Weighted Anderson clusters for a spin-½ Heisenberg strip with three sites, one square and four hexagons per cell

Each cell n ∈ ℤ has spins aₙ, bₙ and cₙ of length ½ (ħ = 1), and

H = Σₙ [aₙ·bₙ + bₙ·cₙ₊₁ + aₙ·cₙ + bₙ·bₙ₊₁ + cₙ·aₙ₊₂].

Bound the ground-state energy per cell, e, by sharing each coupling among its copies in a finite cluster, equally and then optimally.

Gaps and percentage ranges come from the printed, rounded bounds, and the ranges are rounded outwards (lower ends down, upper ends up).

If the translates of K add up to H, then e is at least K's lowest level. All bounds are verified and rounded outwards. On the consecutive sites b₁, c₁, a₂, b₂, c₂, a₃ (written b₁…a₃), equal shares give

K = a₂·b₂ + b₁·c₂ + a₂·c₂ + b₁·b₂ + c₁·a₃.

The sectors of K begin at −2.75 for total spin 0 (5 multiplets), −1.75 for 1 (9), −0.75 for 2 (5) and 1.25 for 3 (1). So e ≥ −2.75.

On c₁…c₃, equal shares give

K = (1/2) (a₂·b₂ + a₃·b₃ + a₂·c₂ + a₃·c₃) + b₂·c₃ + b₂·b₃ + c₁·a₃.

The sectors of K begin at −2.278 for total spin ½ (14 multiplets), −1.833 for 3/2 (14), −0.598 for 5/2 (6) and 1.25 for 7/2 (1). So e ≥ −2.278.

The lowest multiplet has ⟨a₂·b₂⟩ = −0.15 and ⟨a₃·b₃⟩ = −0.24; ⟨a₂·c₂⟩ = −0.72 and ⟨a₃·c₃⟩ = −0.24. To first order, moving part of a positive coupling to a copy with a higher mean raises the level. Optimizing and rounding gives

K = 0.5 a₂·b₂ + 0.5 a₃·b₃ + b₂·c₃ + a₃·c₃ + b₂·b₃ + c₁·a₃.

The sectors of K begin at −2.1113 for total spin ½, −2.1113 for 3/2, −0.794 for 5/2 and 1.25 for 7/2. So e ≥ −2.112. These shares leave c₂ out altogether.

Matrix-product states of bond dimension χ give e ≤ −1.477 (χ = 2), −1.664 (χ = 4), −1.751 (χ = 8), −1.768 (χ = 16), −1.773 (χ = 32) and −1.774 (χ = 48). For 11 of the 23 clusters tried, picked by their results, the table has the lower bound with equal shares, that level's total spin, and the bound with optimized shares. A gap is the distance to −1.774 as a fraction of |e| ≈ 1.774.

cluster | spins | states | equal shares | total spin | gap | optimized | gap | time
b₁…a₃ | 6 | 64 | −2.75 | 0 | 55% | −2.75 | 55% | 0.01 s
c₁…c₃ | 7 | 128 | −2.278 | ½ | 28% | −2.112 | 19% | 0.04 s
b₁…c₃ | 8 | 256 | −2.093 | 1 | 18% | −1.994 | 12% | 0.07 s
b₁…a₄ | 9 | 512 | −1.950 | 3/2 | 9.9% | −1.948 | 9.8% | 0.09 s
a₁…a₄ | 10 | 1024 | −1.966 | 1 | 11% | −1.942 | 9.5% | 0.2 s
b₁…b₄ | 10 | 1024 | −1.992 | 1 | 12% | −1.946 | 9.7% | 0.3 s
c₁…c₄ | 10 | 1024 | −2.084 | 0 | 17% | −1.983 | 12% | 0.2 s
c₁…a₅ | 11 | 2048 | −1.999 | ½ | 13% | −1.919 | 8.2% | 0.3 s
b₁…a₅ | 12 | 4096 | −2.016 | 0 | 14% | −1.909 | 7.6% | 0.7 s
a₁…a₅ | 13 | 8192 | −1.950 | ½ | 9.9% | −1.884 | 6.2% | 0.9 s
b₁…c₅ | 14 | 16384 | −1.909 | 1 | 7.6% | −1.854 | 4.5% | 3 s

So −1.854 ≤ e ≤ −1.774. The lower bound comes from the row b₁…c₅, whose shares are listed below.

On b₁…c₅, the rounded shares below, listed from left to right, prove e ≥ −1.854. At the optimum, some state of the lowest level gives all copies of a term one mean. The means are uncertified.

term | copies' means at equal shares | new shares | common mean at the optimum | trial state
aₙ·bₙ | −0.40, −0.25, −0.29, −0.40 | 0.26, 0.39, 0.15, 0.2 | −0.351 | −0.349
bₙ·cₙ₊₁ | −0.42, −0.30, −0.43, −0.40 | 0.06, 0.61, 0.2, 0.13 | −0.365 | −0.349
aₙ·cₙ | −0.42, −0.27, −0.44, −0.40 | 0.07, 0.61, 0.08, 0.24 | −0.389 | −0.404
bₙ·bₙ₊₁ | −0.40, −0.29, −0.30, −0.40 | 0.24, 0.39, 0.27, 0.1 | −0.337 | −0.321
cₙ·aₙ₊₂ | −0.60, −0.36, −0.41 | 0.27, 0.11, 0.62 | −0.412 | −0.352

The classical energy is −1.25, so fluctuations deepen it by 41.9 to 48.4%. Linear spin-wave theory gives −1.7354, above [−1.854, −1.774].

With coupling J on cₙ·aₙ₊₂, the cluster c₁…c₃ has these rounded best shares. The upper bounds use χ ≤ 16.

J | equal-share bound | shares of aₙ·bₙ | aₙ·cₙ | e ≥ | e ≤
0.25 | −1.930 | 0.75, 0.25 | 0, 1 | −1.839 | −1.590
0.5 | −2.006 | 0.75, 0.25 | 0, 1 | −1.903 | −1.632
1.5 | −2.614 | 0.5, 0.5 | 0, 1 | −2.401 | −1.978
2 | −2.970 | 0.25, 0.75 | 0, 1 | −2.721 | −2.248